Two-dimensional BC¹⁰⁺ at a bond length of 0.15: bounding the mean distance from the nucleus of charge 5 from both sides by a moment bootstrap

An electron moves in the xz plane around two fixed nuclei on the z axis: A, of charge 6, at z = −0.075, and B, of charge 5, at z = 0.075. Its distances are a from A and b from B. E is the ground-state energy. In atomic units, without the constant Coulomb energy between A and B,
  H = −∇²/2 + V, with V = −6/a − 5/b.
Take it as known from a trial state that E ≤ −118.8525. The trial state's other means are not bounds, however. The task is to bound the mean distance from the nucleus of charge 5 in the exact state, without a basis set.

Use the elliptic coordinates λ = 20(a + b)/3 and μ = 20(a − b)/3, and let p = λ² − μ², so that λ ≥ 1, −1 ≤ μ ≤ 1 and V = 40μ/(3p) − 440λ/(3p). The lowest state is unique and has no nodes, so it is a function of λ and μ. With Δ = ∇²,
  |∇λ|² = 1600(λ² − 1)/(9p), |∇μ|² = 1600(1 − μ²)/(9p), ∇λ·∇μ = 0, Δλ = 1600λ/(9p), Δμ = −1600μ/(9p).
The quantity to bound is the mean of O = 3λ/40 − 3μ/40. In the trial state, which comes from a large variational calculation, this mean is about 0.128 (computed).

Let ψ be the lowest state, ⟨X⟩ the mean of X with weight |ψ|², and g = ∇ ln ψ. For any function f, ⟨f(H − E)⟩ = 0, which after integrating by parts reads
  ⟨f|g|²/2 + f(V − E) − Δf/4⟩ = 0.
For any vector field Y, integrating by parts gives
  ⟨Y·g + div Y/2⟩ = 0,
where div(h∇v) = ∇h·∇v + hΔv. Here Y and ∇f must stay bounded near the charges, have no jumps, and grow at most like a power, so that no boundary term is left. The bootstrap keeps a few of these identities, forgets that they come from a wave function, and allows any probability distribution of the configuration and of g that satisfies them. The bound is the most extreme mean of any allowed distribution. An identity that this distribution already satisfies can't improve it alone. One that it violates may not either, if other distributions tie with it. To prove a bound, add the identities with multipliers, so that f and Y become sums. Completing the square in g gives
  ⟨f(V − E) − Δf/4 + div Y/2 − |Y|²/(2f)⟩ ≤ 0, provided that f ≥ 0.
As f ≥ 0, this stays true with E raised to −118.8525. Call the function in these brackets U. Then if O + U ≥ C everywhere, ⟨O⟩ ≥ C, and if O − U ≤ C everywhere, ⟨O⟩ ≤ C. “Proved” means that this was verified rigorously for all configurations by Bernstein subdivision. Proved bounds are rounded outwards. Limits are for ε → 0⁺, and a vanishing probability can still add to a mean that is large there. The distributions are rounded, so they meet even the kept identities only to within about 3% of their terms.

Each round scans a list of 26 simple identities for single additions, taking each f with its matching Y. It also looks for groups, by adding all the identities up to some degree and, if they gain, dropping the least useful in turn. It sets aside additions that gain too little, are numerically doubtful, or would bring more than 6 new identities or 14 in all. Of the rest it keeps the one with the largest estimate of ln(old gap/new gap)/(n + 1), even if another has a better bound. Here n is the number of identities added, and the gap is to the trial state's mean of O. Any other additions shown are picked afterwards, and only if their bounds are worse and don't nearly tie. The tests on the distributions also come afterwards, and play no part in the choice.

First the lower bound. Start with (1) and (2):
  (1) f = 1: ⟨|g|²⟩/2 + 40⟨μ/p⟩/3 − 440⟨λ/p⟩/3 − E = 0.
  (2) Y = ∇λ: ⟨∇λ·g⟩ + 800⟨λ/p⟩/9 = 0.
With f = 0.00002 and Y = 0.00005∇λ, ⟨O⟩ ≥ 0.007 is proved.
The allowed distribution with the smallest ⟨O⟩ is about this one (computed), which no wave function has:
  probability 1 at λ = 1.11, μ = 1 (on the axis, 0.0083 from B), with g = −2.5∇λ

Round 1. Some of the candidate identities, tested on this distribution with E = −118.8525:
  (3) Y = μ∇μ: ⟨μ∇μ·g⟩ + 800⟨1/p⟩/9 − 1600⟨μ²/p⟩/9 = 0.
    Here the left side is 0 + 383 − 766 ≈ −383.
  (4) Y = ∇μ: ⟨∇μ·g⟩ − 800⟨μ/p⟩/9 = 0.
    Here the left side is 0 − 383 ≈ −383.
  (5) f = μ: ⟨μ|g|²⟩/2 + 400⟨μ/p⟩/9 − 440⟨λμ/p⟩/3 + 40⟨μ²/p⟩/3 − E⟨μ⟩ = 0.
    Here the left side is 556 + 191 − 701 + 57 + 119 ≈ 222.
  (6) Y = μ²∇μ: ⟨μ²∇μ·g⟩ + 1600⟨μ/p⟩/9 − 800⟨μ³/p⟩/3 = 0.
    Here the left side is 0 + 770 − 1150 ≈ −380.
  (7) f = λ: ⟨λ|g|²⟩/2 − 400⟨λ/p⟩/9 − 440⟨λ²/p⟩/3 + 40⟨λμ/p⟩/3 − E⟨λ⟩ = 0.
    Here the left side is 617 − 213 − 779 + 64 + 132 ≈ −179.
  (8) Y = λ∇λ: ⟨λ∇λ·g⟩ + 1600⟨λ²/p⟩/9 − 800⟨1/p⟩/9 = 0.
    Here the left side is −493 + 944 − 383 ≈ 68.
  (9) Y = μ²∇λ: ⟨μ²∇λ·g⟩ + 800⟨λμ²/p⟩/9 = 0.
    Here the left side is −444 + 425 ≈ −19.
Adding identities to those kept so far would give (computed):
  (4): ⟨O⟩ ≥ 0.013
  (3) and (5): ⟨O⟩ ≥ 0.077
  (6): ⟨O⟩ ≥ 0.013
  (7) and (8): ⟨O⟩ ≥ 0.016
  (9): no gain (meaning under about 1% of what is left to gain)
Keep (3) and (5). Leaving one of them out would give, for example (computed):
  (3) alone: ⟨O⟩ ≥ 0.050
  (5) alone: ⟨O⟩ ≥ 0.010
With f = 0.0036 + 0.0005μ and Y = 0.004∇λ − 0.0023μ∇μ, ⟨O⟩ ≥ 0.075 is proved.
The allowed distribution with the smallest ⟨O⟩ is about this one (computed), which no wave function has:
  probability 0.67 at λ = 1.22, μ = 0.78 (0.033 from B), with g = −∇λ + 0.45∇μ
  probability 0.33 at λ = 1.31, μ = −0.85 (0.035 from A), with g = −1.26∇λ − 0.616∇μ

Round 2. Some of the candidate identities, tested on this distribution with E = −118.8525:
  (10) Y = μ∇λ: ⟨μ∇λ·g⟩ + 800⟨λμ/p⟩/9 = 0.
    Here the left side is −6.3 + 31.5 ≈ 25.2.
  (7) as above.
    Here the left side is 95 − 61 − 250 + 5 + 149 ≈ −62.
  (8) as above.
    Here the left side is −150 + 303 − 97 ≈ 56.
  (4) as above.
    Here the left side is 13.8 − 27.7 ≈ −13.9.
Adding identities to those kept so far would give (computed):
  (7), (8) and (10): ⟨O⟩ ≥ 0.096
  (4): ⟨O⟩ ≥ 0.078
  (10): ⟨O⟩ ≥ 0.082
Keep (7), (8) and (10). Leaving one of them out would give, for example (computed):
  (7) and (10) alone: ⟨O⟩ ≥ 0.082
  (7) and (8) alone: ⟨O⟩ ≥ 0.091
With f = 0.00244 + 0.0003λ + 0.00067μ and Y = (0.0026 + 0.0006λ + 0.0003μ)∇λ − 0.0017μ∇μ, ⟨O⟩ ≥ 0.095 is proved.

Round 3. Some of the candidate identities:
  (11) f = μ²: ⟨μ²|g|²⟩/2 − 800⟨1/p⟩/9 + 1600⟨μ²/p⟩/9 − 440⟨λμ²/p⟩/3 + 40⟨μ³/p⟩/3 − E⟨μ²⟩ = 0.
  (12) Y = λ∇μ: ⟨λ∇μ·g⟩ − 800⟨λμ/p⟩/9 = 0.
Adding identities to those kept so far would give (computed):
  (4): ⟨O⟩ ≥ 0.098
  (9) and (11): ⟨O⟩ ≥ 0.108
  (12): ⟨O⟩ ≥ 0.098
Keep (9) and (11). Leaving one of them out would give, for example (computed):
  (11) alone: ⟨O⟩ ≥ 0.106
  (9) alone: ⟨O⟩ ≥ 0.097
With f = 0.00216 + 0.00061λ + 0.0006μ + 0.0005μ² and Y = (0.00253 + 0.001λ + 0.00026μ + 0.0002μ²)∇λ − 0.00147μ∇μ, ⟨O⟩ ≥ 0.1075 is proved.
The allowed distribution with the smallest ⟨O⟩ is about this one (computed), which no wave function has:
  probability 0.42 at λ = 1.19, μ = 0.35 (0.063 from B), with g = −1.21∇λ + 0.16∇μ
  probability 0.21 at λ = 1.19, μ = −0.84 (0.026 from A), with g = −1.33∇λ − 0.452∇μ
  probability 0.18 at λ = 1.21, μ = −0.81 (0.030 from A), with g = −1.34∇λ − 0.435∇μ
  probability 0.14 at λ = 1.29, μ = 1 (on the axis, 0.022 from B), with g = −1.06∇λ + 0.363∇μ
  probability 0.05 at λ = 1.69, μ = −0.27 (0.11 from A), with g = −1.36∇λ − 0.13∇μ
  probability 0.15ε at λ = 1/ε + 1, μ = 0 (far away, in the midplane), with g = −1.64∇λ

Round 4. Some of the candidate identities, tested on this distribution with E = −118.8525:
  (13) f = λ²: ⟨λ²|g|²⟩/2 + 800⟨1/p⟩/9 − 1600⟨λ²/p⟩/9 − 440⟨λ³/p⟩/3 + 40⟨λ²μ/p⟩/3 − E⟨λ²⟩ = 0.
    Here the left side tends to +∞.
  (14) Y = λμ∇λ: ⟨λμ∇λ·g⟩ + 1600⟨λ²μ/p⟩/9 − 800⟨μ/p⟩/9 = 0.
    Here the left side is 10.7 − 21.0 + 9.7 ≈ −0.6.
  (4) as above.
    Here the left side is −5.20 + 9.70 ≈ 4.50.
  (15) f = λμ: ⟨λμ|g|²⟩/2 + 40⟨λμ²/p⟩/3 − 440⟨λ²μ/p⟩/3 − E⟨λμ⟩ = 0.
    Here the left side is −15.2 + 10.0 + 17.3 − 6.4 ≈ 5.7.
  (12) as above.
    Here the left side is −6.5 + 10.2 ≈ 3.7.
Adding identities to those kept so far would give (computed):
  (13) and (14): ⟨O⟩ ≥ 0.1179
  (4): no gain
  (14) and (15): ⟨O⟩ ≥ 0.1086
  (12): no gain
Keep (13) and (14). Leaving one of them out would give, for example (computed):
  (13) alone: ⟨O⟩ ≥ 0.1139
  (14) alone: no gain
With f = 0.00392 − 0.00086λ + 0.00066μ + 0.00007λ² + 0.0005μ² and Y = (0.00328 − 0.0002λ + 0.0001μ + 0.00012λμ + 0.0005μ²)∇λ − 0.00146μ∇μ, ⟨O⟩ ≥ 0.1176 is proved.

Now the upper bound. Start with (1) and (2).
No bound is found with these alone, so the search first adds (3) and (7).
With f = 0.00064λ − 0.0003 and Y = 0.0006∇λ − 0.0006μ∇μ, ⟨O⟩ ≤ 0.209 is proved.
The allowed distribution with the largest ⟨O⟩ is about this one (computed), which no wave function has:
  probability 0.67 at λ = 1.18, μ = −0.84 (0.026 from A), with g = −1.32∇λ − 1.11∇μ
  probability 0.33 at λ = 1.76, μ = −1 (on the axis, 0.057 from A), with g = −0.726∇λ − 0.726∇μ
  probability 0.49ε at λ = 1/ε + 1, μ = 0 (far away, in the midplane), with g = 0

Round 1. Some of the candidate identities, tested on this distribution with E = −118.8525:
  (5) as above.
    Here the left side is −92 − 43 + 182 + 11 − 106 ≈ −48.
  (10) as above.
    Here the left side is 118 − 111 ≈ 7.
  (12) as above.
    Here the left side is −67 + 111 ≈ 44.
  (8) as above.
    Here the left side is −181 + 328 − 101 ≈ 46.
  (4) as above.
    Here the left side is −56.7 + 86.8 ≈ 30.1.
Adding identities to those kept so far would give (computed):
  (5), (8), (10) and (12): ⟨O⟩ ≤ 0.148
  (5) and (10): ⟨O⟩ ≤ 0.193
  (4): ⟨O⟩ ≤ 0.200
Keep (5), (8), (10) and (12). Leaving one of them out would give, for example (computed):
  (5), (10) and (12) alone: ⟨O⟩ ≤ 0.162
  (5), (8) and (10) alone: ⟨O⟩ ≤ 0.178
With f = 0.00066 + 0.00108λ − 0.00115μ and Y = (0.0015 + 0.0008λ − 0.0009μ)∇λ + (0.00064λ − 0.0015μ)∇μ, ⟨O⟩ ≤ 0.1485 is proved.
The allowed distribution with the largest ⟨O⟩ is about this one (computed), which no wave function has:
  probability 0.72 at λ = 1.26, μ = −0.8 (0.035 from A), with g = −1.1∇λ − 0.682∇μ
  probability 0.28 at λ = 1.15, μ = 0.86 (0.022 from B), with g = −1.8∇λ + 0.607∇μ
  probability 0.4ε at λ = 1/ε + 1, μ = 0 (far away, in the midplane), with g = −0.741∇λ − 0.593∇μ

Round 2. Some of the candidate identities, tested on this distribution with E = −118.8525:
  (4) as above.
    Here the left side is −19.7 + 17.3 ≈ −2.4.
  (16) Y = μ³∇μ: ⟨μ³∇μ·g⟩ + 800⟨μ²/p⟩/3 − 3200⟨μ⁴/p⟩/9 = 0.
    Here the left side is 26 + 224 − 204 ≈ 46.
  (17) Y = λ²∇μ: ⟨λ²∇μ·g⟩ − 800⟨λ²μ/p⟩/9 = 0.
    Here the left side is −34.8 + 37.2 ≈ 2.4.
Adding identities to those kept so far would give (computed):
  (4): ⟨O⟩ ≤ 0.1465
  (16): ⟨O⟩ ≤ 0.1416
  (17): no gain
Keep (16). With f = 0.00137 + 0.00108λ − 0.00137μ and Y = (0.00222 + 0.0008λ − 0.0011μ)∇λ + (0.00076λ − 0.0021μ + 0.0002μ³)∇μ, ⟨O⟩ ≤ 0.1423 is proved.
The allowed distribution with the largest ⟨O⟩ is about this one (computed), which no wave function has:
  probability 0.54 at λ = 1.21, μ = −0.52 (0.052 from A), with g = −1.11∇λ − 0.585∇μ
  probability 0.23 at λ = 1.31, μ = −1 (on the axis, 0.023 from A), with g = −1.05∇λ − 0.697∇μ
  probability 0.13 at λ = 1.07, μ = 0.8 (0.020 from B), with g = −1.54∇λ + 0.535∇μ
  probability 0.1 at λ = 1.46, μ = 1 (on the axis, 0.035 from B), with g = −1.45∇λ + 0.501∇μ
  probability 0.34ε at λ = 1/ε + 1, μ = 0 (far away, in the midplane), with g = −0.741∇λ − 0.704∇μ

Round 3. Some of the candidate identities, tested on this distribution with E = −118.8525:
  (4) as above.
    Here the left side is −25.5 + 23.3 ≈ −2.2.
  (18) f = λ³: ⟨λ³|g|²⟩/2 + 800⟨λ/p⟩/3 − 400⟨λ³/p⟩ − 440⟨λ⁴/p⟩/3 + 40⟨λ³μ/p⟩/3 − E⟨λ³⟩ = 0.
    Here the left side tends to +∞.
  (19) Y = λ³∇λ: ⟨λ³∇λ·g⟩ + 3200⟨λ⁴/p⟩/9 − 800⟨λ²/p⟩/3 = 0.
    Here the left side tends to −∞.
  (11) as above.
    Here the left side is 57 − 100 + 124 − 128 − 2 + 66 ≈ 17.
  (9) as above.
    Here the left side is −86.5 + 77.7 ≈ −8.8.
Adding identities to those kept so far would give (computed):
  (4): ⟨O⟩ ≤ 0.1414
  (18) and (19): ⟨O⟩ ≤ 0.1368
  (9) and (11): ⟨O⟩ ≤ 0.1392
Keep (18) and (19). With f = 0.001415 + 0.000894λ − 0.00129μ + 0.000008λ³ and Y = (0.00204 + 0.00074λ − 0.00103μ + 0.000007λ³)∇λ + (0.00074λ − 0.00195μ + 0.0002μ³)∇μ, ⟨O⟩ ≤ 0.1372 is proved.
The allowed distribution with the largest ⟨O⟩ is about this one (computed), which no wave function has:
  probability 0.599 at λ = 1.29, μ = −0.51 (0.059 from A), with g = −1.09∇λ − 0.593∇μ
  probability 0.11 at λ = 2.82, μ = −1 (on the axis, 0.14 from A), with g = −0.983∇λ − 0.71∇μ
  probability 0.092 at λ = 1, μ = 0.82 (between A and B, 0.014 from B), with g = −1.54∇λ + 0.595∇μ
  probability 0.075 at λ = 1.72, μ = 1 (on the axis, 0.054 from B), with g = −1.36∇λ + 0.28∇μ
  probability 0.068 at λ = 1.1, μ = −1 (on the axis, 0.0075 from A), with g = −1.05∇λ − 0.693∇μ
  probability 0.049 at λ = 2.64, μ = 1 (on the axis, 0.12 from B), with g = −1.17∇λ − 0.077∇μ
  probability 0.007 at λ = 2.6, μ = −0.6 (0.15 from A), with g = −1.01∇λ − 0.656∇μ

Round 4. Some of the candidate identities, tested on this distribution with E = −118.8525:
  (15) as above.
    Here the left side is −21.8 + 11.0 + 70.9 − 54.2 ≈ 5.9.
  (20) Y = λμ∇μ: ⟨λμ∇μ·g⟩ + 800⟨λ/p⟩/9 − 1600⟨λμ²/p⟩/9 = 0.
    Here the left side is 30 + 118 − 146 ≈ 2.
  (4) as above.
    Here the left side is −23.6 + 25.0 ≈ 1.4.
  (14) as above.
    Here the left side is 48.0 − 85.9 + 25.0 ≈ −12.9.
Adding identities to those kept so far would give (computed):
  (20): no gain
  (4): ⟨O⟩ ≤ 0.1366
  (14) and (15): ⟨O⟩ ≤ 0.1339
Keep (14) and (15). Leaving one of them out would give, for example (computed):
  (15) alone: no gain
  (14) alone: no gain
With f = 0.001872 + 0.000745λ − 0.00087μ − 0.00047λμ + 0.0000173λ³ and Y = (0.00248 + 0.00058λ − 0.00075μ − 0.00055λμ + 0.00002λ³)∇λ + (0.0008λ − 0.00214μ + 0.0002μ³)∇μ, ⟨O⟩ ≤ 0.1342 is proved.

Together, 0.1176 ≤ ⟨O⟩ ≤ 0.1342.